Ground-state bootstrap of a circuit of five Josephson junctions on three islands

Superconducting islands 1, 2 and 3 and the ground, 0, are joined by the junctions 1–0, 1–2 (flux phase π), 2–0, 2–3 (area 2, flux phase π) and 3–0. A junction of the default area, 1, has capacitance C and Josephson energy 10, in units of e²/2C. A further capacitance C joins each of 1–2 and 2–3. H = 4nᵀc⁻¹n + V, where c is the capacitance matrix in units of C, nⱼ = −i ∂/∂φⱼ counts Cooper pairs, with no cut-off, and
  V = −10 cos φ₁ − 10 cos φ₂ − 10 cos φ₃ + 10 cos(φ₁ − φ₂) + 20 cos(φ₂ − φ₃).
Bound the ground energy E₀ on both sides.

Bounds, including derived ones, are rounded outwards (lower ones down, upper ones up). Gaps and growth factors come from the printed numbers.

Here c = [3, −2, 0; −2, 6, −3; 0, −3, 4], so the charging energy is (60n₁² + 64n₁n₂ + 48n₁n₃ + 48n₂² + 72n₂n₃ + 56n₃²)/29. The ground state is invariant under (φ₁, φ₂, φ₃) → (−φ₁, −φ₂, −φ₃). For an angle θ, write i[H, θ] = 2κm with [θ, m] = i, and V′ = i[m, V]. The stationarity of m sin tθ is the recursion 2κt⟨m cos tθ m⟩ = ⟨V′ sin tθ⟩ − ½κt³⟨cos tθ⟩. For instance, at t = 1:
  θ = φ₁: κ = 60/29, m = (15n₁ + 8n₂ + 6n₃)/15, V′ = (30 sin φ₁ + 16 sin φ₂ + 12 sin φ₃ − 14 sin(φ₁ − φ₂) − 8 sin(φ₂ − φ₃))/3
    ⟨m cos θ m⟩ = (435 − 90⟨cos φ₁⟩ − 203⟨cos φ₂⟩ − 435⟨cos 2φ₁⟩ − 232⟨cos(φ₁ + φ₂)⟩ − 174⟨cos(φ₁ + φ₃)⟩ + 174⟨cos(φ₁ − φ₃)⟩ + 232⟨cos(φ₁ − φ₂)⟩ + 203⟨cos(2φ₁ − φ₂)⟩ + 116⟨cos(φ₁ + φ₂ − φ₃)⟩ − 116⟨cos(φ₁ − φ₂ + φ₃)⟩)/360
  θ = φ₁ − φ₂: κ = 44/29, m = (7n₁ − 4n₂ − 3n₃)/11, V′ = (70 sin φ₁ − 40 sin φ₂ − 30 sin φ₃ − 110 sin(φ₁ − φ₂) + 20 sin(φ₂ − φ₃))/11
    ⟨m cos θ m⟩ = (−1595 + 580⟨cos φ₁⟩ + 1015⟨cos φ₂⟩ − 290⟨cos(φ₁ − φ₃)⟩ − 242⟨cos(φ₁ − φ₂)⟩ − 1015⟨cos(2φ₁ − φ₂)⟩ + 435⟨cos(φ₁ − φ₂ + φ₃)⟩ − 435⟨cos(φ₁ − φ₂ − φ₃)⟩ − 580⟨cos(φ₁ − 2φ₂)⟩ + 1595⟨cos(2φ₁ − 2φ₂)⟩ + 290⟨cos(φ₁ − 2φ₂ + φ₃)⟩)/968

For a real periodic F, H is the local energy ε = (H exp F)/exp F plus a positive form in the operators ∂ⱼ − ∂ⱼF. Take
  F = 1.2 cos φ₁ + 0.8 cos φ₂ + 1.1 cos φ₃ − 1.4 cos(φ₁ − φ₂) − 2.6 cos(φ₂ − φ₃)
  ∂₁F = −1.2 sin φ₁ + 1.4 sin(φ₁ − φ₂)
  ∂₂F = −0.8 sin φ₂ − 1.4 sin(φ₁ − φ₂) + 2.6 sin(φ₂ − φ₃)
  ∂₃F = −1.1 sin φ₃ − 2.6 sin(φ₂ − φ₃)
  ε = (−6093 − 5002 cos φ₁ − 3684 cos φ₂ − 5086 cos φ₃ + 1080 cos 2φ₁ + 768 cos(φ₁ + φ₂) + 792 cos(φ₁ + φ₃) − 1156 cos(φ₁ − φ₃) + 4942 cos(φ₁ − φ₂) + 384 cos 2φ₂ + 792 cos(φ₂ + φ₃) + 11628 cos(φ₂ − φ₃) + 847 cos 2φ₃ − 1176 cos(2φ₁ − φ₂) − 624 cos(φ₁ + φ₂ − φ₃) + 1086 cos(φ₁ − φ₂ + φ₃) − 462 cos(φ₁ − φ₂ − φ₃) − 448 cos(φ₁ − 2φ₂) − 624 cos(2φ₂ − φ₃) − 1430 cos(φ₂ − 2φ₃) + 1078 cos(2φ₁ − 2φ₂) + 364 cos(φ₁ − 2φ₂ + φ₃) + 2704 cos(2φ₂ − 2φ₃))/725
A sum of squares proves ε ≥ −32.13, so E₀ ≥ −32.13.

At level L, an operator O combines products of up to L of V's exponentials, and of up to L − 1 with one nⱼ. Every state has ⟨O†O⟩ ≥ 0, and the ground state is stationary and has ⟨O†[H, O]⟩ ≥ 0 too. The least and greatest ⟨H⟩ that they allow bound E₀, by exactly checked semidefinite duals. The gap is from the lower bound to the best trial energy, relative to the zero-point energy, E₀ − min V ≈ 8.59.

L | operators | lower, from ⟨O†O⟩ alone | lower | upper | gap | seconds
1 | 14 | −31.99 | −31.89 | none | 0.056 | 0.1
2 | 78 | −31.425 | −31.4140 | −30.29 | 3.8×10⁻⁴ | 16

Trial states give E₀ ≤ −26.68 (a product state) and E₀ ≤ −31.4107 (all |nⱼ| ≤ 9). With constraints left out at level 2:

restriction | lower | distance from the best trial energy grows by
no exponential multiplies an nⱼ | −31.481 | ×21
no product of two exponentials | −31.438 | ×8.3
no new operator uses φ₂ − φ₃ | −31.421 | ×3.1

The constraints bound other means too. The last two columns are uncertified.

mean of | certified at level 2, with ⟨H⟩ ≤ the trial energy | an optimum of ⟨O†O⟩ ≥ 0 at level 1 | product state
cos φ₁ | [0.8235, 0.8246] | 0.82 | 0.88
cos(φ₁ − φ₂) | [−0.85157, −0.85078] | −0.84 | −0.79
cos φ₂ | [−0.7370, −0.7356] | −0.69 | −0.89
cos(φ₂ − φ₃) | [−0.90943, −0.90915] | −0.90 | −0.81

The mean of −10 cos φ₂ is provably positive, so that term is frustrated. O = 0.5 sin φ₁ − sin φ₂ + 0.7 sin φ₃ + sin(φ₁ − φ₂) − 0.9 sin(φ₂ − φ₃) has zero mean, ⟨O[H, O]⟩ ≤ 6.936 and ⟨O²⟩ ≥ 2.51, so E₁ − E₀ ≤ 2.764 (diagonalization gives 2.638). With a flux phase of 0 on junction 2–3 instead, level 2 and a trial state put E₀ in [−34.247, −34.235], lower by at least 2.82. The harmonic approximation min V + ½Σω, with min V ≈ −40 and ω ≈ 2.29, 7.42, 7.81, gives −31.24, which is provably too high.